A moment bootstrap for the extended Hubbard model on the tetragonal lattice at n = 1

Spin-½ electrons move on an infinite three-dimensional lattice. The bond vectors, in the lattice basis, are of two types:
  α (in the layers): (1,0,0), (0,1,0), with t = 1, V = 1.5
  β (between layers): (0,0,1), with t = 0.3, V = 0.45
Each site has six bonds.

  H = Σ_bonds [−t T_ij + V q_i q_j] + Σ_sites (U/2) q_i²,

with T_ij = Σ_σ (c†_iσ c_jσ + h.c.) and q_i = n_i − 1. Here U = 5. There is n = 1 electron per site, and e is the ground-state energy per site. Which families of operators raise the lower bound on e most?

Bounds on e are rounded outwards (lower ones down, upper ones up). Gaps and percentages come from the rounded bounds.

For any operators O_a, the matrix ⟨O_a† O_b⟩ is positive semidefinite. The expectation values (moments) of a ground state averaged over the symmetries of H, particle–hole included, obey this. So the least energy of all symmetric moments that do, and that have the given density, is a lower bound, which a sum of squares certifies. Sites are named by position, so 100 is the site at (1,0,0). The equation of motion
  [c↑(111), H] = −[c↑(011) + c↑(101) + c↑(121) + c↑(211)] − 0.3 [c↑(110) + c↑(112)] + 5(n↓(111) − ½) c↑(111) + 1.5 [q(011) + q(101) + q(121) + q(211)] c↑(111) + 0.45 [q(110) + q(112)] c↑(111)
suggests which O to try.

Positive density matrices on single bonds, kept throughout, give e ≥ −5.0995. At that optimum the amplitudes g = ⟨c†_i↑ c_j↑⟩ around a site have Σg² = 4 × 0.4974² + 2 × 0.4973² ≈ 1.484, above Pauli's limit ⟨n↑⟩(1 − ⟨n↑⟩) = 0.500 × 0.500 ≈ 0.250. Operators are taken from windows: those of radius 0 to 2, counted in bonds, around the sites 000 010 hold 2, 12 and 38 sites. Taking as O every c_i and c†_i in the largest window gives −2.7323. That optimum has Σg² = 4 × 0.215² + 2 × 0.089² ≈ 0.201. The site is empty, spin up, spin down or doubly occupied with probabilities 0.476, 0.024, 0.024 and 0.476, for which Cauchy–Schwarz allows 0.024(√0.476 + √0.476)² ≈ 0.046, so no state has these moments. Adding b_iσ = (2n_i,−σ − 1)c_iσ gives −2.3758. With windows of radius 0, 1 and 2 this bound is −5.0995, −2.5740 and −2.3758.

Upper bounds come from trial states. Uncorrelated sites, filled at random so as to minimize just the on-site terms, have energy 0. A Hartree–Fock state in a doubled cell (densities that differ by up to 1.76 on equivalent sites) gives e ≤ −1.4635. Separate rods holding 5/9 of the bonds, in matrix-product states of bond dimension 50, give e ≤ −0.7699. A gap is the distance from a lower bound to −1.4635, relative to the energy 1.4635 gained over the uncorrelated sites.

Each round now tries every remaining family and keeps the best. One-site operators fill the window of radius 2, and the others that of radius 1, which has 15 bonds. Here a pair i, j is a bond; a triple i, j, k is any three connected sites; l is two bonds from i; S is the spin. Adjoints and all spin components are included. The 4-site ρ is the density matrix of the sites 000 001 010 011. A ground state also has ⟨[H, O]⟩ = 0, which is tried for number-conserving O of low degree whose equation needs no new moments. Each entry is the rise of the rounded lower bound, in percent of the distance 0.9123 from −2.3758 to the upper bound, and 0 stands for anything under 0.05.
family | new moments at first | round 1 | round 2 | round 3 | round 4 | round 5 | round 6
{n_i, n_i², S_i, c†_i c_j} | 189 | 35.9 | 4.6 | 7.3 | kept | kept | kept
{c_i c_i, c_i c_j} | 68 | 0 | 0 | 0 | 0 | 0 | 0
q_i c_j | 92 | 77.0 | kept | kept | kept | kept | kept
S_i c_j | 116 | 15.9 | 5.1 | kept | kept | kept | kept
c†_i c_j c_j | 91 | 3.0 | 0.8 | 0.4 | 2.0 | kept | kept
S_i S_j | 49 | 0 | 0 | 0 | 0 | 0 | 0
q_i q_j | 22 | 0 | 0 | 0 | 0 | 0 | 0
S_i b_j | 116 | 16.5 | 0.9 | 0.4 | 0 | 0.1 | 0.2
c_i c_j c_k | 334 | 0 | 0 | 0 | 0 | 0 | 0
S_i c_l | 403 | 0.2 | 0.6 | 0.6 | 0.1 | 0.1 | 0.2
4-site ρ | 160 | 5.2 | 0.4 | 0.1 | 0 | 0 | 0
⟨[H, O]⟩ = 0 | 0 | no equations | no equations | no equations | 0.9 | 0.6 | kept
Once {n_i, n_i², S_i, c†_i c_j} is in, the gain from c†_i c_j c_j grows from 0.4% to 2.0%. Most of what {n_i, n_i², S_i, c†_i c_j} offered in round 1 is also supplied by q_i c_j. Most of what S_i b_j offered in round 1 is also supplied by q_i c_j.

In the ladder each row adds to those above it. The last columns are some uncertified means at one optimum. Sums and limits use their unrounded values.
added | moments | largest matrix | seconds for this solve alone | lower bound | gap | q_i² | T_ij on α | q_i q_j on α | T_ij on β | q_i q_j on β | Σg² | its Cauchy–Schwarz limit
bonds only | 13 | 4 | <0.1 | −5.0995 | 248% | 0.551 | 1.989 | −0.551 | 1.989 | −0.551 | 1.484 | 0.247
c_i | 30 | 38 | <0.1 | −2.7323 | 87% | 0.951 | 0.861 | −0.951 | 0.356 | −0.951 | 0.201 | 0.046
b_i | 60 | 76 | <0.1 | −2.3758 | 62% | 0.647 | 0.833 | −0.647 | 0.316 | −0.647 | 0.186 | 0.228
q_i c_j | 152 | 106 | 0.2 | −1.6731 | 14% | 0.762 | 0.604 | −0.677 | 0.156 | −0.657 | 0.094 | 0.181
S_i c_j | 300 | 136 | 0.5 | −1.6265 | 11% | 0.766 | 0.589 | −0.673 | 0.147 | −0.663 | 0.090 | 0.180
{n_i, n_i², S_i, c†_i c_j} | 473 | 136 | 0.8 | −1.5601 | 6.6% | 0.784 | 0.551 | −0.692 | 0.157 | −0.653 | 0.079 | 0.170
c†_i c_j c_j | 625 | 166 | 1 | −1.5420 | 5.4% | 0.812 | 0.537 | −0.716 | 0.155 | −0.675 | 0.075 | 0.153
⟨[H, O]⟩ = 0 | 625 | 166 | 2 | −1.5369 | 5.0% | 0.832 | 0.521 | −0.738 | 0.152 | −0.701 | 0.071 | 0.140
S_i b_j | 861 | 196 | 3 | −1.5351 | 4.9% | 0.840 | 0.515 | −0.747 | 0.149 | −0.710 | 0.069 | 0.134
all the others at once | 2091 | 256 | 21 | −1.5337 | 4.8% | 0.841 | 0.512 | −0.749 | 0.151 | −0.712 | 0.068 | 0.134
A spin with six neighbours has Σ_j S_i·S_j ≥ −2. In the row 'b_i', a site holds a spin with probability 0.352, which allows −0.704, yet the sum is −0.780. The later rows respect this to 0.01.

From the bound −1.5351 after round 6, leaving out c_i costs 0.3953; q_i c_j costs 0.3757; {n_i, n_i², S_i, c†_i c_j} costs 0.0708; b_i costs 0.0225; S_i c_j costs 0.0170; c†_i c_j c_j costs 0.0091; ⟨[H, O]⟩ = 0 costs 0.0064; S_i b_j costs 0.0018.

The gap 0.0702 of the best bound splits among the terms of H by the difference of their uncertified means:
term | coefficient per site | mean in the bound | in the best trial state | part of the gap
q_i² | 2.5 | 0.8411 | 0.8851 | 0.110
T_ij on α bonds | −2 | 0.5123 | 0.4533 | 0.118
q_i q_j on α bonds | 3 | −0.7487 | −0.7959 | −0.142
T_ij on β bonds | −0.3 | 0.1506 | 0.1154 | 0.011
q_i q_j on β bonds | 0.45 | −0.7122 | −0.7719 | −0.027

Result: −1.5337 ≤ e ≤ −1.4635, a gap of 4.8%.